A relativistic kinetic energy with a cubic-plus-quartic potential in three dimensions

(a) A particle in three dimensions has H = √(p² + M²) + V with M = 1/2 and V = r⁴/2 + 9r³ (ħ = c = 1). Enclose its lowest energy E₀ with angular momentum ℓ = 1.
(b) As in (a), with ℓ = 2.
(c) As in (a), with ℓ = 3.

Bounds are rounded outwards (lower ones down, upper ones up), and Kato's constant is rounded down. Gaps and percentages come from the rounded numbers as printed.

(a) Writing ψ = rYf(r), with Y a spherical harmonic, makes f a radial function in 5 dimensions, on which |p| acts as it does there. As e^(−t|p|) preserves positivity, Barta's |p| ≥ (|p|φ)/φ holds for φ > 0. On the Poisson kernel b(b² + r²)^(−3), and on its integral over b, |p| acts as −∂/∂b. By Cauchy–Schwarz, √(p² + M²) ≥ k|p| + M√(1 − k²) for 0 ≤ k ≤ 1.

Kato's inequality has the constant π/2 > 25/16 here, so |p| ≥ (25/16)/r. With k = 24/25 and U = V + (24/25)((25/16)/r),
  r(U − 33/8) = r⁵/2 + 9r⁴ − 33r/8 + 3/2 = r(r − 1/2)²(r²/2 + 19r/2 + 75/8) + 7(r − 207/448)² + 159/28672 ≥ 0
so E₀ ≥ 33/8 + 7/50 = 853/200 > 4.26.

φ = (1/4 + r²)^(−2) gives |p| ≥ 2/(1/4 + r²). With k = 24/25 and U = V + (24/25)(2/(1/4 + r²)),
  (4r² + 1)(U − 99/20) = 2r⁶ + 36r⁵ + r⁴/2 + 9r³ − 99r²/5 + 273/100 = (r − 1/2)²(2r⁴ + 38r³ + 38r² + 75r/2 + 21/5) + 4(r − 207/320)² + 159/25600 ≥ 0
so E₀ ≥ 99/20 + 7/50 = 509/100 = 5.09.

φ = (9/16 + r²)^(−3) gives |p| ≥ (15/4 − 4r²/3)/(9/16 + r²). With k = 24/25 and U = V + (24/25)((15/4 − 4r²/3)/(9/16 + r²)),
  (16r² + 9)(U − 41/8) = 8r⁶ + 144r⁵ + 9r⁴/2 + 81r³ − 2562r²/25 + 459/40 = (r − 1/2)²(8r⁴ + 152r³ + 3522r²/25 + 918r/5 + 459/10) + 681r⁴/50 + 7r³/25 ≥ 0
so E₀ ≥ 41/8 + 7/50 = 1053/200 > 5.26.

Upper bound. The state f = e^(−a²r²/2) has ⟨H⟩ ≤ √(5a²/2 + 1/4) + 35/(8a⁴) + 72/(√π·a³), by concavity of the root. That is least near a = 3.00, and a = 3 gives E₀ ≤ √91/2 + 35/648 + 8/(3√π) < 6.33.

So 5.26 ≤ E₀ ≤ 6.33, a gap of 19% of the height above M + min V (5.60). Numerically (uncertified) E₀ ≈ 6.099. On the same scale the lower bounds 4.26, 5.09 and 5.26 miss it by 33%, 18% and 15%, and the upper by 4.1%.

(b) Writing ψ = r²Yf(r), with Y a spherical harmonic, makes f a radial function in 7 dimensions, on which |p| acts as it does there. On the Poisson kernel b(b² + r²)^(−4), and on its integral over b, |p| acts as −∂/∂b.

Kato's inequality has the constant 8/π > 5/2 here, so |p| ≥ (5/2)/r. With k = 24/25 and U = V + (24/25)((5/2)/r),
  r(U − 29/5) = r⁵/2 + 9r⁴ − 29r/5 + 12/5 = r(r − 1/2)²(r²/2 + 19r/2 + 75/8) + 7(r − 7/12)² + 11r/480 + 13/720 ≥ 0
so E₀ ≥ 29/5 + 7/50 = 297/50 = 5.94.

φ = (4/9 + r²)^(−3) gives |p| ≥ 4/(4/9 + r²). With k = 24/25 and U = V + (24/25)(4/(4/9 + r²)),
  (9r² + 4)(U − 53/8) = 9r⁶/2 + 81r⁵ + 2r⁴ + 36r³ − 477r²/8 + 403/50 = r(r − 1/2)²(9r³/2 + 171r²/2 + 691r/8 + 101) + (633/32)(r − 404/633)² + 37/15825 ≥ 0
so E₀ ≥ 53/8 + 7/50 = 1353/200 > 6.76.

φ = (25/64 + r²)^(−4) gives |p| ≥ (35/8 − 8r²/5)/(25/64 + r²). With k = 24/25 and U = V + (24/25)((35/8 − 8r²/5)/(25/64 + r²)),
  (64r² + 25)(U − 171/25) = 32r⁶ + 576r⁵ + 25r⁴/2 + 225r³ − 67008r²/125 + 489/5 = (r − 3/5)²(32r⁴ + 3072r³/5 + 36913r²/50 + 111216r/125 + 33167/125) + (1/2)(r − 2)² + 316r/3125 + 872/3125 ≥ 0
so E₀ ≥ 171/25 + 7/50 = 349/50 = 6.98.

Upper bound. The state f = e^(−a²r²/2) has ⟨H⟩ ≤ √(7a²/2 + 1/4) + 63/(8a⁴) + 576/(5√π·a³), by concavity of the root. That is least near a = 3.24, and a = 7/2 gives E₀ ≤ √690/4 + 18/343 + 4608/(1715√π) < 8.14.

So 6.98 ≤ E₀ ≤ 8.14, a gap of 16% of the height above M + min V (7.35). Numerically (uncertified) E₀ ≈ 7.853. On the same scale the lower bounds 5.94, 6.76 and 6.98 miss it by 26%, 15% and 12%, and the upper by 3.9%.

(c) Writing ψ = r³Yf(r), with Y a spherical harmonic, makes f a radial function in 9 dimensions, on which |p| acts as it does there. On the Poisson kernel b(b² + r²)^(−5), and on its integral over b, |p| acts as −∂/∂b.

Kato's inequality has the constant 9π/8 > 7/2 here, so |p| ≥ (7/2)/r. With k = 24/25 and U = V + (24/25)((7/2)/r),
  r(U − 15/2) = r⁵/2 + 9r⁴ − 15r/2 + 84/25 = (r − 3/5)²(r³/2 + 48r²/5 + 567r/50 + 1019/125) + 2(r − 9/20)² + 507/25000 ≥ 0
so E₀ ≥ 15/2 + 7/50 = 191/25 = 7.64.

φ = (9/25 + r²)^(−4) gives |p| ≥ (24/5)/(9/25 + r²). With k = 24/25 and U = V + (24/25)((24/5)/(9/25 + r²)),
  (25r² + 9)(U − 25/3) = 25r⁶/2 + 225r⁵ + 9r⁴/2 + 81r³ − 625r²/3 + 201/5 = (r − 3/5)²(25r⁴/2 + 240r³ + 288r² + 1701r/5 + 6017/75) + 16(r − 131/160)² + 23711/40000 ≥ 0
so E₀ ≥ 25/3 + 7/50 = 1271/150 > 8.47.

φ = (16/25 + r²)^(−5) gives |p| ≥ (36/5 − 5r²/4)/(16/25 + r²). With k = 24/25 and U = V + (24/25)((36/5 − 5r²/4)/(16/25 + r²)),
  (25r² + 16)(U − 42/5) = 25r⁶/2 + 225r⁵ + 8r⁴ + 144r³ − 240r² + 192/5 = (r − 3/5)²(25r⁴/2 + 240r³ + 583r²/2 + 2037r/5 + 797/50) + 128(r − 1/2)² + 58r/125 + 827/1250 ≥ 0
so E₀ ≥ 42/5 + 7/50 = 427/50 = 8.54.

Upper bound. The state f = e^(−a²r²/2) has ⟨H⟩ ≤ √(9a²/2 + 1/4) + 99/(8a⁴) + 1152/(7√π·a³), by concavity of the root. That is least near a = 3.43, and a = 7/2 gives E₀ ≤ √886/4 + 198/2401 + 9216/(2401√π) < 9.69.

So 8.54 ≤ E₀ ≤ 9.69, a gap of 13% of the height above M + min V (8.98). Numerically (uncertified) E₀ ≈ 9.484. On the same scale the lower bounds 7.64, 8.47 and 8.54 miss it by 21%, 11% and 11%, and the upper by 2.3%.